The spinless Salpeter equation for a particle of mass 2 in a power plus a logarithm

In the continuum in three dimensions (ħ = c = 1), H = √(p² + 4) + V(r), with V = r² − 4 ln r. Bound the lowest level E for ℓ = 0, 1 and 3. Gaps are relative to the kinetic energy, without the rest mass.

Bounds are rounded outwards (lower ones down, upper ones up). Gaps and other percentages come from the printed numbers.

Two local substitutes for the root give lower bounds. One is Herbst's inequality, which in the sector ℓ is |p| ≥ C/r with C = 2Γ(ℓ/2 + 1)²/Γ(ℓ/2 + ½)². It's applied after √(p² + 4) ≥ s|p| + 2√(1 − s²) for any s in [0, 1]. The other uses that the square root is operator monotone: for any φ(r), 4 + p² ≥ M = 4 + φ′ + (2ℓ + 2)φ/r − φ², so H ≥ V + √M if M ≥ 0. From above, the root lies below each tangent (4 + p² + μ²)/(2μ), which gives a Schrödinger operator, and Ritz's method can take it exactly in momentum space. All bounds are proved in interval arithmetic. Brackets show the gap to the best bound on the other side.

For ℓ = 0, where the kinetic energy is about 0.367 (uncertified):
- With C = 2/π and s = 0.22, V + 0.22C/r ≥ 0.7121, with its minimum at r ≈ 1.4, and the mass adds about 1.9510, so E ≥ 2.663 (166%).
- φ = 18r/(25 + r²) gives M = 4 + 54/(25 + r²) − 360r²/(25 + r²)² and E ≥ 2.839 (118%), tightest at r ≈ 1.5.
- φ = 35r/(25 + r²) − 1.32r/√(0.25 + r²) gives M = 4 − 3.96/√(0.25 + r²) − 1.7424r²/(0.25 + r²) + 105/(25 + r²) + 1.32r²/(0.25 + r²)^(3/2) + 92.4r²/((25 + r²)√(0.25 + r²)) − 1295r²/(25 + r²)² and E ≥ 2.955 (86%), tightest at r ≈ 1.5.
- The best φ solves a Klein–Gordon problem: a validated node count shows 4 + p² ≥ max(3.246 − V, 0)², so E ≥ 3.246 (7.1%).
- The nonrelativistic tangent μ = 2 adds 2 to the level of p²/4 + V, at most 1.3383, so E ≤ 3.339 (25%).
- The tangent μ = 2.37 adds about 2.0289 to the level of p²/4.74 + V, at most 1.2775, so E ≤ 3.307 (17%).
- The radial function e^(−1.2r) has ⟨V⟩ ≈ 1.8941 and ⟨p²⟩ = 1.44, so Jensen's inequality would put its kinetic term below 2.3324. Its momentum density, ∝ p²/(p² + 1.44)⁴, gives about 2.3010, so E ≤ 4.196 (259%).
- Polynomials of 4, 6 and 8 terms times e^(−5r) give E ≤ 3.6767, 3.2773 and 3.2721 (1.4 s).
So 3.246 ≤ E ≤ 3.2721, a gap of 7.1%. The last Ritz step gained 20% of that.

For ℓ = 1, where the kinetic energy is about 0.606 (uncertified):
- With C = π/2 and s = 0.47, V + 0.47C/r ≥ 1.1203, with its minimum at r ≈ 1.5, and the mass adds about 1.7653, so E ≥ 2.885 (102%).
- φ = 23r/(25 + r²) gives M = 4 + 115/(25 + r²) − 575r²/(25 + r²)² and E ≥ 3.170 (55%), tightest at r ≈ 1.5.
- φ = 23r/(25 + r²) − 1.7r e^(−2r) gives M = 4 + 115/(25 + r²) − 575r²/(25 + r²)² − 8.5e^(−2r) + 3.4r e^(−2r) + 78.2r²e^(−2r)/(25 + r²) − 2.89r²e^(−4r) and E ≥ 3.199 (50%), tightest at r ≈ 1.5.
- The best φ gives E ≥ 3.486 (2.8%).
- The nonrelativistic tangent μ = 2 adds 2 to the level of p²/4 + V, at most 1.6172, so E ≤ 3.618 (22%).
- The tangent μ = 2.61 adds about 2.0713 to the level of p²/5.22 + V, at most 1.4588, so E ≤ 3.531 (7.4%).
- The radial function r e^(−1.7r) has ⟨V⟩ ≈ 1.46579 and ⟨p²⟩ = 2.89, so Jensen's inequality would put its kinetic term below 2.6249. Its momentum density, ∝ p⁴/(p² + 2.89)⁶, gives about 2.57822, so E ≤ 4.045 (92%).
- Polynomials of 4, 6 and 8 terms times r e^(−6r) give E ≤ 3.9800, 3.5091 and 3.5027 (1.4 s).
So 3.486 ≤ E ≤ 3.5027, a gap of 2.8%. The last Ritz step gained 38% of that.

For ℓ = 3, where the kinetic energy is about 1.27 (uncertified):
- With C = 9π/8 and s = 0.74, V + 0.74C/r ≥ 2.303, with its minimum at r ≈ 1.7, and the mass adds about 1.345, so E ≥ 3.64 (47%).
- φ = 1.5r e^(−0.2r) gives M = 4 + 13.5e^(−0.2r) − 0.3r e^(−0.2r) − 2.25r²e^(−0.4r) and E ≥ 3.90 (27%), tightest at r ≈ 1.6.
- φ = 2.3r e^(−0.2r) − 1.9r/√(25 + r²) gives M = 4 + 20.7e^(−0.2r) − 0.46r e^(−0.2r) − 17.1/√(25 + r²) − 5.29r²e^(−0.4r) + 8.74r²e^(−0.2r)/√(25 + r²) − 3.61r²/(25 + r²) + 1.9r²/(25 + r²)^(3/2) and E ≥ 3.96 (22%), tightest at r ≈ 1.7.
- The best φ gives E ≥ 4.231 (0.94%).
- The nonrelativistic tangent μ = 2 adds 2 to the level of p²/4 + V, at most 2.6423, so E ≤ 4.643 (32%).
- The tangent μ = 3.3 adds about 2.2561 to the level of p²/6.6 + V, at most 2.0179, so E ≤ 4.274 (3.4%).
- The radial function r³ e^(−2.7r) has ⟨V⟩ ≈ 1.2694 and ⟨p²⟩ = 7.29, so Jensen's inequality would put its kinetic term below 3.3601. Its momentum density, ∝ p⁸/(p² + 7.29)¹⁰, gives about 3.2849, so E ≤ 4.555 (26%).
- Polynomials of 4, 6 and 8 terms times r³ e^(−8r) give E ≤ 5.049, 4.327 and 4.243 (1.4 s).
So 4.231 ≤ E ≤ 4.243, a gap of 0.94%.

The step from ℓ = 0 to ℓ = 1 is therefore between 0.213 and 0.257.